Is there a gap in a chain of 4 species with biased exchange?

Each site of an infinite chain has the states |0⟩, |1⟩, |2⟩, |3⟩, and H = Σhᵢ, where hᵢ acts on 2 consecutive sites as P₁ + P₂ + P₃ + P₄ + P₅ + (1/4)P₆, with orthogonal projectors on
P₁: 2|01⟩ − 3|10⟩
P₂: |02⟩ − 4|20⟩
P₃: |03⟩ − 2|30⟩
P₄: 2|12⟩ − 3|21⟩
P₅: |13⟩ − 3|31⟩
P₆: the span of |11⟩, |22⟩, |33⟩
Bound Δ, the infimum of the positive spectrum over all finite defects and domain walls between zero-energy states.

All bounds are rounded outwards (lower ones down, upper ones up). The percentage width comes from the printed bounds, as does the percentage after “at least”, which is rounded down.

The moves conserve the counts N(1), N(2) and N(3). Up to period 3, the repeating patterns on which no term acts are 0 and 23.

Upper bounds. H maps a finite defect in such patterns only to other shapes and positions of it, and any positive level among these is at least Δ (z is the Bloch phase per step, tried at ±1). A search of hundreds of defects for low levels gave these examples:
- …000 2 000… only hops, in steps of 1. On it 17H = 17 − 4z − 4z⁻¹. At z = 1 this is 9/17.
- …000 3 000… only hops, in steps of 1. On it 5H = 5 − 2z − 2z⁻¹. At z = 1 this is 1/5.
- …000 1 000… only hops, in steps of 1. On it 13H = 13 − 6z − 6z⁻¹. At z = 1 this is 1/13.

On 3 sites, h₁+h₂ splits the strings on which it acts into connected classes. Those with the lowest nonzero levels are:
001 010 100: [[4,−6,0], [−6,13,−6], [0,−6,9]]/13, eigenvalues 0, 7/13, 19/13
011 101 110 (and 2 more with this spectrum): [[29,−24,0], [−24,52,−24], [0,−24,49]]/52, characteristic polynomial 2704x³ − 6760x² + 4325x − 557, eigenvalues 0.172, 0.770, 1.56
022 202 220: [[21,−16,0], [−16,68,−16], [0,−16,81]]/68, characteristic polynomial 4624x³ − 11560x² + 8125x − 1317, eigenvalues 0.231, 0.902, 1.37
023 203 230: [[5,−20,0], [−20,97,−34], [0,−34,68]]/85, characteristic polynomial x(85x² − 170x + 69), eigenvalues 0, (85 − 4√85)/85, (85 + 4√85)/85
033 303 330: [[9,−8,0], [−8,20,−8], [0,−8,21]]/20, characteristic polynomial 400x³ − 1000x² + 661x − 93, eigenvalues 0.192, 0.804, 1.50
111 (and 2 more with this spectrum): 1/2
113 131 311 (and 1 more with this spectrum): [[7,−6,0], [−6,20,−6], [0,−6,23]]/20, characteristic polynomial 400x³ − 1000x² + 689x − 107, eigenvalues 0.219, 0.863, 1.42
132 312 321: [[13,−39,0], [−39,157,−60], [0,−60,90]]/130, characteristic polynomial x(65x² − 130x + 47), eigenvalues 0, (65 − 3√130)/65, (65 + 3√130)/65
223 (and 3 more with this spectrum): 1/4

A short certificate, checked exactly, is M = {h₁,h₂} + ΣᵢΣ_P aᵢ(P) g(P) Pᵢ ≥ 0, where h = Σg(P) P:
projector | g | a₁, a₂ | g − Σa
P₁, P₂, P₃, P₅ | 1 | 0.6, 0.38 | 0.02
P₄ | 1 | 0.49, 0.49 | 0.02
P₆ | 1/4 | 0.115, 0.115 | 0.02
The anticommutators have total weight 1 at distance 1, as in H², and farther terms commute and have products ≥ 0. So the translates of M add up to at most H² − 0.02H, and Δ ≥ 0.02.

Lower bounds. Let εₘ be the least nonzero level of m consecutive terms with open ends. Terms more than 1 apart commute, so their products are ≥ 0, and ‖h‖ ≤ 1. Squaring the block and adding its translates, as Knabe did, then gives Δ ≥ (mεₘ − 1)/(m − 1), which no length below makes positive. More flexibly, a semidefinite program makes Σᵢⱼhᵢhⱼ/(m − |i − j|) − γΣhᵢ/m + Y⊗1 − 1⊗Y ≥ 0 on the block, where Y acts on the excited states of m − 1 terms, within each class of strings that they connect. Over all translates Y cancels and only distant products are missing, so H² ≥ γH and Δ ≥ γ.
m | largest matrix | εₘ ≥ | in the class of | unknowns in Y | γ | seconds
2 | 6 | 0.1717 | 011 | 8 | 0.0448 | 0.08
3 | 12 | 0.1281 | 0112 | 100 | 0.0698 | 0.3
4 | 30 | 0.1077 | 00112 | 960 | 0.0723 | 1
5 | 90 | 0.0968 | 000112 | 8986 | 0.0728 | 125

What mattered at m = 4. Each version of that inequality is limited by a worst block state (uncertified), whose products at distance 0, 1, … add up to about the best γ, in units of its energy. With Y = 0 it has 9, 27, 34, 30% of its energy on successive terms, whereas Y forces equal shares.
version | % of its energy in the leading parts of h | products by distance | γ
Y = 0 | P₆: 55, P₁: 45 | 0.587, −0.595, 0.001, 0.0001 | none
no products beyond distance 1 | P₆: 56, P₁: 40, P₄: 3, P₅: 1, the rest: <1 | 0.5791, −0.5114 | 0.0676
full | P₁: 49, P₆: 47, P₄: 3, P₅: 1, the rest: <1 | 0.6468, −0.5761, 0.0014, 0.0002 | 0.0723

So 0.0728 ≤ Δ ≤ 1/13, a width of 5.4% of the upper bound. The level ε₅ exceeds Δ by at least 25%.